Bounds on ground-state correlations in the attractive Hubbard model on the chain of corner-sharing tetrahedra at n = 1

Spin-½ electrons move on an infinite one-dimensional lattice with sites A, B and C in each cell. Each cell's bonds, with the far end's cell offset in brackets, are of three types:
  α: A–B, A–C, B–A(1), C–A(1)
  β: B–C
  γ: A–A(1)
Coordination numbers are 6 for A, and 3 for B and C.

  H = −Σ_bonds t T_ij + Σ_sites U d_i,

with T_ij = Σ_σ (c†_iσ c_jσ + h.c.), n_i = n_i↑ + n_i↓ and d_i = n_i↑ n_i↓. Here t = 1 and U = −8. There is n = 1 electron per site, and e is the ground-state energy per site. What can be proved about ⟨d(A0)⟩ and ⟨n(B0)⟩ and about other local means, in any ground state averaged over the translations and point symmetries of H? Sites are named by position, so B1 is site B of cell 1.

Bounds and proved ranges are rounded outwards (lower ends down, upper ends up). Percentages and ratios come from the printed numbers.

Averaging also over spin rotations changes none of the means bounded here. The state's expectation values (moments) have the given density, and obey four more kinds of constraint. Minimizing and maximizing a mean over all symmetric moments that do so is a semidefinite program, whose dual certifies the range.

Positivity: ⟨O†O⟩ ≥ 0 for every O on one bond, and for all linear combinations of the following. Operators are taken from windows: those of radius 0 to 2, counted in bonds, around the site B0 hold 1, 4 and 10 sites. The largest supplies c_i; b_i. That of radius 1 supplies S_i; {n_i, n_i²}; c_i c_i; c†_i c_j; c_i c_j; ñ_i c_j; S_i c_j; c†_i c_j c_j; S_i S_j; c†_i c_j c_k. Here a pair i, j is a bond; a triple i, j, k is any three connected sites; ñ_i = n_i − 1; b_iσ = (2n_i,−σ − 1)c_iσ; S is the spin. Adjoints and all spin components are included. Positivity is also imposed for all O on the sites A0 B0 C0 A1. These involve 517 moments and give e ≥ −4.5670.

Energy: a ground state lies below every trial state. Uncorrelated sites, filled at random so as to minimize just the on-site terms, have energy −4. A BCS state (on-site pair amplitudes up to 0.46) gives e ≤ −4.4666. Matrix-product states of bond dimension 16, 40 and 100 give e ≤ −4.5221, −4.5235 and −4.5237. So the moments' energy is held below −4.5237.

Stationarity: ⟨[H, O]⟩ = 0 for every number-conserving O. A search among O of low degree gave 21 independent equations with no new moments, raising the bound to −4.5653. Of five simple examples, the two most violated without stationarity follow. We write P_ij = c†_i↑ c†_i↓ c_j↓ c_j↑ + h.c., X_ij = Σ_σ (c†_iσ c_jσ + h.c.) n_i,−σ, Y_ij = Σ_σ (c†_iσ c_jσ + h.c.)(n_i,−σ − n_j,−σ)², S_ij = ½ c†_i σ c_j + h.c. (σ being the Pauli matrices) and R_kij = c†_k↑ c†_k↓ (c_i↓ c_j↑ + c_j↓ c_i↑) + h.c.
O = Σ_σ c†_iσ c_jσ − h.c., with i = B1, j = A1, gives after merging equivalent terms
  −2⟨n(A1)⟩ + 2⟨n(B1)⟩ + 8⟨X(A1,B1)⟩ − 8⟨X(B1,A1)⟩ + ⟨T(B1,C1)⟩ − ⟨T(A1,A2)⟩ + ⟨T(A0,B1)⟩ + ⟨T(B0,B1)⟩ + ⟨T(C0,B1)⟩ = 0.
From the best trial state's unrounded means these terms are about −1.441, 2.279, 1.277, −1.961, 0.476, −0.427, −0.043, −0.080 and −0.080, which cancel to three decimals. Without stationarity, the moments found at the lowest and highest ⟨d(A0)⟩ make it 0.16 and −0.29.
O = Σ_σ n_i,−σ c†_iσ c_jσ − h.c., with i = A1, j = B1, gives after merging equivalent terms
  4⟨d(A1)⟩ − ⟨n(A1) n(B1)⟩ + 4⟨S(A1)·S(B1)⟩ + 2⟨P(A1,B1)⟩ − 3⟨X(A1,B1)⟩ + 4⟨X(B1,A1)⟩ − 4⟨Y(A1,B1)⟩ + ⟨X(A1,A2)⟩ − 0.5⟨n(A1) T(B1,C1)⟩ + 2⟨S(A1)·S(B1,C1)⟩ + ⟨R(A1,B1,C1)⟩ − 0.5⟨n(A1) T(B1,A2)⟩ + 2⟨S(A1)·S(B1,A2)⟩ + ⟨R(A1,B1,A2)⟩ − 0.5⟨n(A1) T(A0,B1)⟩ + 2⟨S(A1)·S(A0,B1)⟩ + ⟨R(A1,A0,B1)⟩ − 0.5⟨n(A1) T(B0,B1)⟩ + 2⟨S(A1)·S(B0,B1)⟩ + ⟨R(A1,B0,B1)⟩ − 0.5⟨n(A1) T(C0,B1)⟩ + 2⟨S(A1)·S(C0,B1)⟩ + ⟨R(A1,C0,B1)⟩ = 0.
Without stationarity, the moments found at the lowest and highest ⟨d(A0)⟩ make it −0.16 and 0.24.

Stability: the state is a ground state of H − μN for some chemical potential μ, so ⟨O†[H − μN, O]⟩ ≥ 0. This is imposed for linear combinations of one-site operators from the window of radius 1. Since μ is unknown, they have to conserve N. For Hermitian O it is the sum rule ⟨[O, [H, O]]⟩ ≥ 0:
  O = d(A0) gives 4⟨X(A0,B0)⟩ + 2⟨X(A0,A1)⟩ ≥ 0;
  O = n(A0) gives 4⟨T(A0,B0)⟩ + 2⟨T(A0,A1)⟩ ≥ 0.

The table has the proved ranges as constraints are added, and then as some are weakened again.
constraints | ⟨d(A0)⟩ | ⟨n(B0)⟩ | seconds
single bonds and energy | 0.000 to 0.981 | 0.509 to 1.491 | <0.1
positivity and energy | 0.110 to 0.604 | 0.843 to 1.320 | 4
+ stationarity | 0.147 to 0.536 | 0.912 to 1.276 | 4
+ stability | 0.147 to 0.536 | 0.912 to 1.276 | 4
all four, with the mean-field ceiling −4.4666 | 0.062 to 0.668 | 0.785 to 1.366 | 4
no energy ceiling | 0.000 to 0.962 | 0.519 to 1.476 | 4
no energy ceiling and no stability | 0.000 to 0.963 | 0.519 to 1.483 | 4
For ⟨d(A0)⟩, stationarity narrows the range by 21%. With no ceiling it is 2.5 times as wide. For ⟨n(B0)⟩, stationarity narrows the range by 24%. With no ceiling it is 2.6 times as wide.

With all constraints, the proved ranges are these, beside uncertified values.
mean | bonds apart | proved range | best trial state | mean field
⟨n(B0)⟩ | 0 | 0.912 to 1.276 | 1.140 | 1.110
⟨n(A0)⟩ | 0 | 0.449 to 1.175 | 0.721 | 0.780
⟨d(A0)⟩ | 0 | 0.147 to 0.536 | 0.287 | 0.317
⟨d(B0)⟩ | 0 | 0.415 to 0.596 | 0.527 | 0.516
⟨T(B0,C0)⟩ | 1 | 0.144 to 0.727 | 0.476 | 0.432
⟨T(A0,B0)⟩ | 1 | 0.310 to 0.585 | 0.485 | 0.440
⟨T(A0,A1)⟩ | 1 | 0.166 to 0.741 | 0.427 | 0.418
⟨S(A0)·S(A1)⟩ | 1 | −0.053 to 0.003 | −0.015 | −0.016
⟨S(A0)·S(B0)⟩ | 1 | −0.028 to −0.011 | −0.019 | −0.019
⟨S(B0)·S(C0)⟩ | 1 | −0.034 to −0.006 | −0.021 | −0.020
⟨n(B0) n(C0)⟩ | 1 | 0.197 to 1.933 | 1.121 | 1.212
⟨n(A0) n(A1)⟩ | 1 | 0.050 to 1.511 | 0.438 | 0.586
⟨n(A0) n(B0)⟩ | 1 | 0.282 to 1.097 | 0.679 | 0.842
⟨P(A0,B0)⟩ | 1 | 0.154 to 0.554 | 0.417 | 0.395
⟨P(A0,A1)⟩ | 1 | −0.077 to 0.696 | 0.298 | 0.353
⟨P(B0,C0)⟩ | 1 | 0.039 to 0.836 | 0.508 | 0.438

The sign of the spin correlation is antiferromagnetic for ⟨S(A0)·S(B0)⟩ and ⟨S(B0)·S(C0)⟩, and left open for ⟨S(A0)·S(A1)⟩. The ranges exclude none of the mean-field values. The energy itself is known to 7.9% of the 0.5237 gained over the uncorrelated sites: −4.5653 ≤ e ≤ −4.5237.